Weighted cluster bounds for the spinless t–V model on the rectangular lattice at n = 1/2

Spinless fermions move on an infinite two-dimensional lattice. The bond vectors, in the lattice basis, are of two types:
  α (chains): (1,0), with t = 1, V = 2
  β (between chains): (0,1), with t = 0.5, V = 1
Each site has four bonds.

  H = Σ_bonds [−t T_ij + V q_i q_j],

with T_ij = c†_i c_j + h.c. and q_i = n_i − ½. There are n = 1/2 fermions per site, and e is the ground-state energy per site. How well do clusters of 2 to 14 sites bound e from below?

Bounds are rounded outwards (lower ones down, upper ones up), and a tiny safety margin can shift even round values. Unless stated otherwise, gaps and percentages come from the printed numbers.

Single bonds. First write H as a sum of two-site operators h.
  α, 1 per cell: h = −T_12 + 2 q_1 q_2. With N = 0 to 2 fermions the lowest levels are 0.5, −1.5 and 0.5.
  β, 1 per cell: h = −0.5 T_12 + q_1 q_2. The levels are 0.25, −0.75 and 0.25.
The minima add, so e ≥ −1.5 − 0.75 = −2.2500.

Upper bounds come from trial states. Uncorrelated sites, filled at random, have energy 0. A Hartree–Fock state in a doubled cell (densities that differ by up to 0.79 on equivalent sites) gives e ≤ −1.0109. Separate strips holding 5/6 of the bonds, in matrix-product states of bond dimension 50, give e ≤ −0.9598. A gap is the distance from a lower bound to −1.0109, relative to the energy 1.0109 gained over the uncorrelated sites.

Anderson's clusters. Averaging a ground state over the lattice's symmetries keeps its energy and gives equivalent terms equal means. So if a cluster operator h has the same total coefficient, for each type of term, as one cell of H, then e = ⟨h⟩, which is at least the lowest level λ of h over all sectors of particle number. Particle–hole symmetry makes a chemical potential unnecessary. A cluster's means refer to the lowest state of h, or to a mixture if there are several. The table gives the lower bound on e when each total is shared equally, and when the shares are optimized. Sites are named by position, so 10 is the site at (1,0).
row | sites | shape | bonds | largest sector | equal weights | optimized | gap | seconds
(a) | 00 01 10 | path | 1α 1β | 3 | −1.6161 | −1.6161 | 60% | <0.1
(b) | 00 01 10 11 | 4-ring | 2α 2β | 6 | −1.5308 | −1.5308 | 51% | <0.1
(c) | 01 10 11 21 | star | 2α 1β | 6 | −1.2501 | −1.2501 | 24% | <0.1
(d) | 00 01 10 11 20 | 4-ring, one dangling site | 3α 2β | 10 | −1.2576 | −1.1875 | 17% | <0.1
(e) | 01 10 11 12 21 | star | 2α 2β | 10 | −1.1754 | −1.1754 | 16% | <0.1
(f) | 00 01 10 11 20 21 | two 4-rings | 4α 3β | 20 | −1.2580 | −1.1805 | 17% | <0.1
(g) | 01 02 10 11 12 21 | 4-ring, two dangling sites | 3α 3β | 20 | −1.2622 | −1.1497 | 14% | 0.1
(h) | 00 01 10 11 20 21 30 | two 4-rings, one dangling site | 5α 3β | 35 | −1.1810 | −1.1287 | 12% | 0.2
(i) | 00 01 02 10 11 12 21 | two 4-rings, one dangling site | 4α 4β | 35 | −1.3065 | −1.1381 | 13% | 0.1
(j) | 00 01 10 11 20 21 30 31 | three 4-rings | 6α 4β | 70 | −1.1503 | −1.0924 | 8.1% | 0.1
(k) | 01 10 11 12 20 21 22 31 | two 4-rings, two dangling sites | 5α 4β | 70 | −1.3106 | −1.1149 | 10% | 0.2
(l) | 00 01 02 10 11 12 20 21 22 | four 4-rings | 6α 6β | 126 | −1.1819 | −1.1167 | 10% | 0.1
(m) | 01 02 10 11 12 20 21 22 31 | three 4-rings, one dangling site | 6α 5β | 126 | −1.2054 | −1.0976 | 8.6% | 0.6
(n) | 00 01 10 11 20 21 30 31 40 41 | four 4-rings | 8α 5β | 252 | −1.1431 | −1.0815 | 7.0% | 0.3
(o) | 01 02 10 11 12 13 20 21 22 31 | three 4-rings, two dangling sites | 6α 6β | 252 | −1.2096 | −1.0939 | 8.2% | 0.9
(p) | 00 01 02 10 11 12 20 21 22 30 31 32 | six 4-rings | 9α 8β | 924 | −1.1326 | −1.0647 | 5.3% | 0.9
(q) | 02 11 12 13 20 21 22 23 31 32 33 42 | four 4-rings, three dangling sites | 8α 7β | 924 | −1.1225 | −1.0585 | 4.7% | 2
(r) | 00 01 02 10 11 12 20 21 22 30 31 32 40 41 | seven 4-rings | 11α 9β | 3432 | −1.1221 | −1.0469 | 3.6% | 26
(s) | 01 02 10 11 12 13 20 21 22 23 30 31 32 41 | six 4-rings, one dangling site | 10α 9β | 3432 | −1.1494 | −1.0512 | 4.0% | 20
With equal weights (d), (f), (g), (h), (i), (k), (l), (m), (o) and (s) each lose to some smaller cluster. Optimized, (j) with 8 sites beats every equal-weight row. At equal size, optimized (c) beats (b), (e) beats (d), (g) beats (f), (m) beats (l) and (q) beats (p) despite having fewer bonds.

Number the sites as listed, from 1. Row (d) has bonds α 13 24 35, β 12 34. Its optimized weights round to
  h = −0.42 T_13 − 0.16 T_24 − 0.42 T_35 − 0.16 T_12 − 0.34 T_34 + 1.36 q_1 q_3 − 0.05 q_2 q_4 + 0.69 q_3 q_5 − 0.12 q_1 q_2 + 1.12 q_3 q_4.
With 0, 1, 2, … fermions the lowest levels are about 0.75, −1.170, −1.187, −1.187, −1.170, 0.75. The proved minimum gives e ≥ −1.1875.

Row (f) has bonds α 13 24 35 46, β 12 34 56. Its optimized weights round to
  h = −(T_13 + T_24 + T_35 + T_46)/4 − 0.19(T_12 + T_56)/2 − 0.31 T_34 + 2(q_1 q_3 + q_2 q_4 + q_3 q_5 + q_4 q_6)/4 − 0.23(q_1 q_2 + q_5 q_6)/2 + 1.23 q_3 q_4.
The levels are about 0.75, −0.78, −1.08, −1.180, −1.08, −0.78, 0.75. The proved minimum gives e ≥ −1.1805.

Row (g) has bonds α 14 25 46, β 12 34 45. Its optimized weights round to
  h = −0.36 T_14 − 0.09 T_25 − 0.55 T_46 − 0.06 T_12 − 0.23 T_34 − 0.21 T_45 + 1.6 q_1 q_4 − 0.08 q_2 q_5 + 0.48 q_4 q_6 + 0.08 q_3 q_4 + 0.92 q_4 q_5.
The levels are about 0.75, −1.149, −1.150, −1.122, −1.150, −1.149, 0.75. The proved minimum gives e ≥ −1.1497.

Row (j) has bonds α 13 24 35 46 57 68, β 12 34 56 78. In its certificate, h is the sum over rows of the coefficient times the average of the operators.
operators | equal share | mean at equal shares (uncertified) | optimized coefficient, rounded
T_ij on α bonds, total −1:
  T_13, T_24, T_57, T_68 | 2/3 | 0.39 | −0.54
  T_35, T_46 | 1/3 | 0.55 | −0.46
T_ij on β bonds, total −0.5:
  T_12, T_78 | 1/2 | 0.62 | −0.12
  T_34, T_56 | 1/2 | 0.22 | −0.38
q_i q_j on α bonds, total 2:
  q_1 q_3, q_2 q_4, q_5 q_7, q_6 q_8 | 2/3 | −0.16 | 0.93
  q_3 q_5, q_4 q_6 | 1/3 | −0.18 | 1.07
q_i q_j on β bonds, total 1:
  q_1 q_2, q_7 q_8 | 1/2 | −0.19 | −0.27
  q_3 q_4, q_5 q_6 | 1/2 | −0.13 | 1.27
The levels are about 0.75, −0.39, −0.95, −1.085, −1.093, −1.085, −0.95, −0.39, 0.75. The proved minimum gives e ≥ −1.0929. A separate certificate, not shown, has less rounded coefficients, and its own minimum over all particle numbers gives −1.0924. Equal weights let ⟨T_12⟩ exceed ⟨T_34⟩ by 0.40, and the optimum brings both to about 0.24.

Reweighting (j) gains 0.0579, or 42% of its gap at equal weights. By the unrounded bounds of separate runs, reweighting only q_i q_j gives 57% of that gain and only T_ij gives 42%.

The gap 0.0815 of (j) splits among the terms of H by the difference of their uncertified means:
term | coefficient per site | mean in the bound | in the best trial state | part of the gap
T_ij on α bonds | −1 | 0.481 | 0.399 | 0.082
T_ij on β bonds | −0.5 | 0.245 | 0.128 | 0.059
q_i q_j on α bonds | 2 | −0.174 | −0.194 | −0.040
q_i q_j on β bonds | 1 | −0.140 | −0.159 | −0.019

Result: −1.0469 ≤ e ≤ −1.0109, a gap of 3.6%. The lower bound comes from row (r), by a separate certificate that is not shown.